14 free fermions in a polyomino of 15 squares

· · A · ·
B C D · ·
E F G H ·
I J K L M
· · N O ·

A to O are unit squares. Spinless fermions fill the lowest 14 levels λₙ of the continuum −∇² in their union, which has hard walls. Bound each level and the total energy. Which particle numbers close a shell?

Bounds, including those on the gaps between levels, are rounded outwards (lower ones down, upper ones up). Gaps and percentages come from the printed bounds.

With area 15, the Li–Yau bound on the sum is 2π×14²/15 ≥ 82.10. Cutting the region into rectangles, and freeing each side that isn't entirely wall, lowers every level. A rectangle's levels are π² times the sum of (half-waves/length)² along x and y:

piece | size | hard on | levels/π²
A | 1×1 | left, right, top | 1 + (1/2)² = 5/4; too high: 1 + (3/2)² = 13/4
BCEFIJ | 2×3 | left, bottom, top | (1/4)² + (1/3)² = 25/144; (1/4)² + (2/3)² = 73/144; (3/4)² + (1/3)² = 97/144; (3/4)² + (2/3)² = 145/144; (1/4)² + 1 = 17/16; too high: (3/4)² + 1 = 25/16
D | 1×1 | right | (1/2)² + 0 = 1/4; (1/2)² + 1 = 5/4; too high: (3/2)² + 0 = 9/4
GHKLNO | 2×3 | bottom | 0 + (1/6)² = 1/36; 0 + (1/2)² = 1/4; (1/2)² + (1/6)² = 5/18; (1/2)² + (1/2)² = 1/2; 0 + (5/6)² = 25/36; (1/2)² + (5/6)² = 17/18; 1 + (1/6)² = 37/36; 1 + (1/2)² = 5/4; too high: 0 + (7/6)² = 49/36
M | 1×1 | right, bottom, top | (1/2)² + 1 = 5/4; too high: (3/2)² + 1 = 13/4

Hard partitions raise every level:

piece | size | levels/π²
AD | 1×2 | 1 + (1/2)² = 5/4; 1 + 1 = 2; too high: 1 + (3/2)² = 13/4
BCEFIJ, GHKLNO | 2×3 | (1/2)² + (1/3)² = 13/36; (1/2)² + (2/3)² = 25/36; 1 + (1/3)² = 10/9; (1/2)² + 1 = 5/4; 1 + (2/3)² = 13/9; 1 + 1 = 2; too high: (1/2)² + (4/3)² = 73/36
M | 1×1 | 1 + 1 = 2; too high: 1 + 2² = 5

Crouzeix–Raviart levels μₙ on triangles of diameter at most h give 1/λₙ ≤ 1/μₙ + (0.1893h)² (Liu). This proves λ₁₆ ≥ 17.9, which lets the Lehmann–Goerisch method turn 15 piecewise polynomial Ritz functions into lower bounds. Level by level, there are four lower bounds and two upper ones:

n | ≥ cut | ≥ enclosing 5×5 box | ≥ Liu | ≥ Lehmann | ≤ Ritz | ≤ partitioned
1 | 0.27 | 0.78 | 1.74 | 1.76064 | 1.76065 | 3.57
2 | 1.71 | 1.97 | 3.16 | 3.18521 | 3.18523 | 3.57
3 | 2.46 | 1.97 | 4.99 | 5.03628 | 5.03630 | 6.86
4 | 2.46 | 3.15 | 5.58 | 5.62606 | 5.62607 | 6.86
5 | 2.74 | 3.94 | 7.05 | 7.13232 | 7.13235 | 10.97
6 | 4.93 | 3.94 | 8.05 | 8.14498 | 8.14502 | 10.97
7 | 5.00 | 5.13 | 9.44 | 9.57179 | 9.57186 | 12.34
8 | 6.64 | 5.13 | 10.08 | 10.20756 | 10.20762 | 12.34
9 | 6.85 | 6.71 | 11.94 | 12.09036 | 12.09044 | 12.34
10 | 9.32 | 6.71 | 12.11 | 12.26175 | 12.26183 | 14.26
11 | 9.93 | 7.10 | 12.73 | 12.89470 | 12.89481 | 14.26
12 | 10.14 | 7.89 | 13.94 | 14.18918 | 14.18936 | 19.74
13 | 10.48 | 7.89 | 15.19 | 15.42380 | 15.42406 | 19.74
14 | 12.33 | 9.86 | 15.79 | 16.03292 | 16.03324 | 19.74

Below, bracketing sums the cut and partitioned columns, and the finer Liu row and the last row sum theirs. The other rows are separate runs. Rows with a polynomial degree use Lehmann–Goerisch and Ritz, on meshes that are plain or graded towards the re-entrant corners. Liu's totals are compared with the last upper bound.

method | size | total ≥ | total ≤ | gap/upper | time
bracketing | 5 and 4 pieces | 85 | 168 | 49% | –
Liu, h = 0.50 | 340 edges | 112.8 | – | 16% | 50 ms
Liu, h = 0.13 | 5680 edges | 131.7 | – | 1.4% | 0.6 s
degree 2 | 101 functions | no bound, as Ritz value 15 is 19.12 | 139.7 | – | 5 ms
degree 3 | 241 functions | 128.9 | 134.2 | 3.9% | 20 ms
degree 3, graded | 751 functions | 132.6 | 133.8 | 0.90% | 60 ms
degree 5, graded | 3601 functions | 133.5575 | 133.5589 | 0.0010% | 0.4 s

With λ₁₅ ≥ 17.27276, the lower bounds' mean spacing is 1.11. The widest proved gaps follow eight particles (at least 1.88, or 1.7 spacings), two particles (at least 1.85, or 1.7 spacings) and four particles (at least 1.50, or 1.4 spacings). Even the narrowest, after nine particles, is at least 0.17, so all 14 levels are simple.